The low levels of Li₂H₈¹³⁺ as an eclipsed square dumbbell

Nucleus 1 (charge 3) is at (0,0,0.5); nucleus 2 (charge 3) is at (0,0,−0.5); nuclei 3–6 (charge 1) are at height z = 1, 0.7 from the z axis, at azimuths 0°, 90°, 180° and 270°; nuclei 7–10 (charge 1) are at height z = −1, 0.7 from the z axis, at azimuths 0°, 90°, 180° and 270°. They are held fixed. An electron in ℝ³, at distances r₁, …, r₁₀ from them, has H = −½Δ − 3/r₁ − 3/r₂ − 1/r₃ − … − 1/r₁₀ in atomic units. Which levels lie below −7.605, and in what order?

Bounds are rounded outwards (lower ones down, upper ones up). Gaps come from the printed bounds.

The point group D₄h makes the sites within {1,2} and {3–10} equivalent. Its 10 symmetry sectors are named here by a function that belongs to each, about the centroid, (s) being the invariant one and φ the azimuth; (x,y) and (xz) are 2-fold. The second level of (s) is called 2(s). One s orbital on each of the 10 sites spans 2×(s), (x,y), 2×(z), (xz), (x²−y²) and (z(x²−y²)), and the 30 p orbitals span 3×(s), 4×(x,y), 3×(z), (xy), 4×(xz), 2×(x²−y²), (xyz), 2×(z(x²−y²)), (sin 4φ) and (z sin 4φ).

The table gives the distances Rᵢⱼ and, from their unrounded values, the potential of the other charges Zⱼ and ⟨H⟩ (rounded up) in each nucleus's own 1s orbital.
site | to 1,2 | to 3–10 | Σ Zⱼ/Rᵢⱼ | 1s energy
1 | 1 | 0.860 (×4), 1.66 (×4) | 10.1 | −14.4
3 | 0.860, 1.66 | 0.990 (×2), 1.4, 2, 2.23 (×2), 2.44 | 9.84 | −8.27

By Birman–Schwinger, the levels below −(3.9)²/2 are as many as the eigenvalues above 3.9 of Σ ZᵢPᵢₙ/n, where Zᵢ is site i's charge and Pᵢₙ projects on its shell n of Sturmians (hydrogen orbitals with exponent 3.9) in the inner product of −½Δ + 7.605. Past shell N, replacing 1/n by 0 can only lower that count, and by 1/(N+1) only raise it. The larger count is finite once 14/(N+1) < 3.9, from N = 3 on. Interval arithmetic gives these numbers of levels in each sector, and of states in all:
N | (s) | (x,y) | (z) | (xz) | others | states | time
2 | ≥1 | ≥0 | ≥0 | ≥0 | ≥0 | ≥1 | 20 ms
3 | 1–6 | 0–3 | 1–5 | 0–2 | 0–4 | 2–25 | 90 ms
4 | 1–3 | 1 | 1–2 | 0–1 | 0–1 | 4–10 | 0.1 s
6 | 2–3 | 1 | 1–2 | 1 | 0 | 7–9 | 0.2 s
8 | 3 | 1 | 2 | 1 | 0 | 9 | 0.4 s
So exactly 9 states, not counting spin, lie below −7.605.

Moving the exponent from 3.9 until a count changes encloses each level E.
level | N=4 (0.3 s) | N=8 (0.6 s) | N=13 (6.5 s) | functions | last gap/(−E)
1(s) | [−16.1, −13.0] | [−15.18, −14.88] | [−15.099, −15.031] | 607 | 0.5%
2(s) | [−10.2, −6.6] | [−9.36, −9.22] | [−9.330, −9.315] | 607 | 0.2%
3(s) | [−9.34, −5.74] | [−8.07, −7.74] | [−7.974, −7.911] | 607 | 0.8%
1(x,y) | [−10.1, −7.9] | [−9.686, −9.621] | [−9.6757, −9.6699] | 1022 | 0.06%
1(z) | [−15.1, −10.4] | [−13.67, −13.27] | [−13.555, −13.458] | 607 | 0.7%
2(z) | [−9.87, −4.90] | [−8.35, −7.86] | [−8.224, −8.134] | 607 | 1%
1(xz) | [−9.26, −5.78] | [−8.44, −8.29] | [−8.415, −8.402] | 1022 | 0.2%
Of 17 pairs of levels in different sectors, these columns order 7, 15 and 17. N = 13 proves 1(s) < 1(z) < 1(x,y) < 2(s) < 1(xz) < 2(z) < 3(s).

The first excitation, to 1(z), costs between 1.47 and 1.65.

With all lengths times 0.5, N = 13 gives 1(s) in [−24.576, −24.551], 1(z) in [−19.205, −19.176], 1(x,y) in [−14.4106, −14.4073], 2(s) in [−12.441, −12.423], 1(xz) in [−10.6830, −10.6751], 2(z) in [−9.457, −9.418] and 3(s) in [−10.342, −10.329]. So on the way 2(z) crosses 3(s).